Cluster expansion of a lattice gas on the ABC-stacked kagome lattice: how to share the energy among clusters

The infinite ABC-stacked kagome lattice has sites (3,0,0), (1,1,0), (0,1,1), repeated with periods (2,0,1), (0,2,−1) and (−2,2,1), with metric R² = x² + xy + y² + 4z². Each site has an occupation n = 0 or 1, and H = Σ V nᵢnⱼ + Σ W nᵢnⱼnₖ − Σ μ nᵢ, counting each pair once, with couplings labelled by symmetry class. W acts on every image of the equilateral triangle (2,−1,0), (3,0,0), (1,1,0) (2/3 per site).

class | R² | example | pairs per site
1 | 3 | (3,0,0) to (1,1,0) | 2
2 | 5 | (1,1,0) to (0,1,1) | 2
3 | 8 | (−2,1,0) to (0,1,1) | 2

Bound the ground-state energy per site, E₀, for (V₁, V₂, V₃, W, μ) = (3, −1, 1, −1, 4), (4, −1, 2, 1, 15) and (4, −3, 3, 1, 7).

With spatial averages θ = ⟨n⟩, P = ⟨nᵢnⱼ⟩ and T = ⟨nᵢnⱼnₖ⟩, the energy per site is E = 2V₁P₁ + 2V₂P₂ + 2V₃P₃ + (2/3)WT − μθ. If a cluster's energy ε averages to E over its symmetry images, then E₀ ≥ min ε. Equal shares divide each coefficient by the number of such terms in the cluster. Optimized shares, from a linear program, move weight between terms that are congruent under the lattice's symmetries. Consistent marginals also allow differences of congruent products that are not in H, which average to zero too. Every bound is checked exactly on all states. The clusters need not be nested, and a site's letter also stands for its value.

sites | cluster | terms in θ, P₁, P₂, P₃, T | states up to symmetry
6 | a (2,−1,0), b (3,0,0), c (1,1,0), d (1,−1,1), e (−1,0,1), f (0,1,1) | 6, 6, 2, 2, 2 | 24
8 | a (1,0,−1), b (2,−1,0), c (3,0,0), d (1,1,0), e (1,−1,1), f (−1,0,1), g (0,1,1), k (1,0,2) | 8, 6, 6, 2, 2 | 88
9 | a (1,−2,0), b (−1,−1,0), c (2,−1,0), d (−2,1,0), e (1,1,0), f (−1,2,0), g (1,−1,1), k (−1,0,1), l (0,1,1) | 9, 9, 6, 6, 1 | 104
12 | a (0,−1,−1), b (1,0,−1), c (−1,1,−1), d (1,−2,0), e (−1,−1,0), f (2,−1,0), g (−2,1,0), k (1,1,0), l (−1,2,0), m (1,−1,1), o (−1,0,1), p (0,1,1) | 12, 12, 12, 12, 2 | 414

The 6-site cluster can be checked by hand. The table below lists its states up to symmetry, with their sums of the terms in θ, P₁, P₂, P₃, T, and their energies.
For (3, −1, 1, −1, 4), equal shares for (θ, P₁, P₂, P₃, T) are (−2/3, 1, −1, 1, −1/3), which gives ε₁ ≥ −7/3. Adding (1/6)(a + c + d + f) − (1/3)(b + e), which averages to 0, gives ε₁′ ≥ −2.
For (4, −1, 2, 1, 15), equal shares are (−5/2, 4/3, −1, 2, 1/3), which gives ε₂ ≥ −25/3. Adding −(1/2)(a + c + d + f) + (b + e), which averages to 0, gives ε₂′ ≥ −22/3.
For (4, −3, 3, 1, 7), equal shares are (−7/6, 4/3, −3, 3, 1/3), which gives ε₃ ≥ −16/3. Adding (1/2)(a + c + d + f) − (b + e) + (5/6)(ab + bc + de + ef) − (5/3)(ac + df), which averages to 0, gives ε₃′ ≥ −13/3.

abcdef | sums of its terms | 3ε₁ | 6ε₁′ | 6ε₂ | 6ε₂′ | 6ε₃ | 6ε₃′
000000 | 0, 0, 0, 0, 0 | 0 | 0 | 0 | 0 | 0 | 0
000001 | 1, 0, 0, 0, 0 | −2 | −3 | −15 | −18 | −7 | −4
000010 | 1, 0, 0, 0, 0 | −2 | −6 | −15 | −9 | −7 | −13
000011 | 2, 1, 0, 0, 0 | −1 | −3 | −22 | −19 | −6 | −4
000101 | 2, 1, 0, 0, 0 | −1 | 0 | −22 | −28 | −6 | −10
000111 | 3, 3, 0, 0, 1 | 2 | 4 | −19 | −19 | 5 | 5
001001 | 2, 0, 1, 0, 0 | −7 | −12 | −36 | −42 | −32 | −26
001010 | 2, 0, 0, 0, 0 | −4 | −9 | −30 | −27 | −14 | −17
001011 | 3, 1, 1, 0, 0 | −6 | −12 | −43 | −43 | −31 | −26
001100 | 2, 0, 0, 1, 0 | −1 | 0 | −18 | −24 | 4 | 10
001101 | 3, 1, 1, 1, 0 | −3 | −3 | −31 | −40 | −13 | −14
001110 | 3, 1, 0, 1, 0 | 0 | 0 | −25 | −25 | 5 | 10
001111 | 4, 3, 1, 1, 1 | 0 | 1 | −28 | −31 | −2 | 1
010010 | 2, 0, 0, 0, 0 | −4 | −12 | −30 | −18 | −14 | −26
010011 | 3, 1, 0, 0, 0 | −3 | −9 | −37 | −28 | −13 | −17
010101 | 3, 1, 0, 0, 0 | −3 | −6 | −37 | −37 | −13 | −23
010111 | 4, 3, 0, 0, 1 | 0 | −2 | −34 | −28 | −2 | −8
011011 | 4, 2, 1, 0, 0 | −5 | −12 | −50 | −44 | −30 | −26
011101 | 4, 2, 1, 1, 0 | −2 | −3 | −38 | −41 | −12 | −14
011110 | 4, 2, 0, 1, 0 | 1 | 0 | −32 | −26 | 6 | 10
011111 | 5, 4, 1, 1, 1 | 1 | 1 | −35 | −32 | −1 | 1
101101 | 4, 2, 2, 2, 0 | −2 | 0 | −32 | −44 | −12 | −20
101111 | 5, 4, 2, 2, 1 | 1 | 4 | −29 | −35 | −1 | −5
111111 | 6, 6, 2, 2, 2 | 4 | 8 | −26 | −26 | 10 | 10

For (3, −1, 1, −1, 4), take particles only at (1,1,0), (0,1,1), with periods (2,2,0), (−2,4,0), (0,2,2) (6-site cell, space group C2/c). Its moments (θ, P₁, P₂, P₃, T) are (1/3, 0, 1/6, 0, 0), so E₀ ≤ −5/3. The table gives a lowest state of each cluster under equal shares, and its lower bounds. Gaps, in brackets, are relative to the ordering energy (a uniformly random configuration’s energy minus this one’s), −7/12 + 5/3 = 13/12. Consistent marginals gain nothing over optimized shares on these clusters. An entry “same” repeats the bound to its left.

sites | lowest state | equal | optimized
6 | 001001 | −7/3 (62%) | −2 (31%)
8 | 10010011 | −3 (123%) | −5/3
9 | 001100110 | −16/9 (10%) | −5/3
12 | 001001001100 | −5/3 | same

So E₀ = −5/3. On 6 sites equal shares pick 001001, which, averaged over the cluster's symmetries, gives ⟨b⟩ = 0 but ⟨a⟩ = 1/2, although these are congruent.

For (4, −1, 2, 1, 15), take vacancies only at (1,1,0), (1,2,1), with periods (2,2,0), (−2,4,0), (0,2,2) (6-site cell, space group C2/c). Its moments are (2/3, 1/3, 1/2, 1/3, 0), so E₀ ≤ −7. Gaps, in brackets, are relative to the ordering energy, −59/12 + 7 = 25/12. Consistent marginals gain nothing over optimized shares on these clusters.

sites | lowest state | equal | optimized
6 | 011011 | −25/3 (64%) | −22/3 (16%)
8 | 10110111 | −115/12 (124%) | −7
9 | 011110010 | −65/9 (11%) | −7
12 | 011011101110 | −7 | same

So E₀ = −7.

For (4, −3, 3, 1, 7), take particles only where x + y + z ≡ 0 mod 2 (6-site cell, space group C2/m). Its moments are (1/2, 1/6, 1/3, 0, 0), so E₀ ≤ −25/6. Gaps, in brackets, are relative to the ordering energy, −17/12 + 25/6 = 11/4. Consistent marginals gain nothing over optimized shares on these clusters.

sites | lowest state | equal | optimized
6 | 001001 | −16/3 (42%) | −13/3 (6.1%)
8 | 10010011 | −13/2 (85%) | −25/6
9 | 001100110 | −38/9 (2.0%) | −25/6
12 | 001101101100 | −25/6 | same

So E₀ = −25/6.

The linear programs for the two largest clusters took 0.06 s on 9 sites and 0.2 s on 12 sites.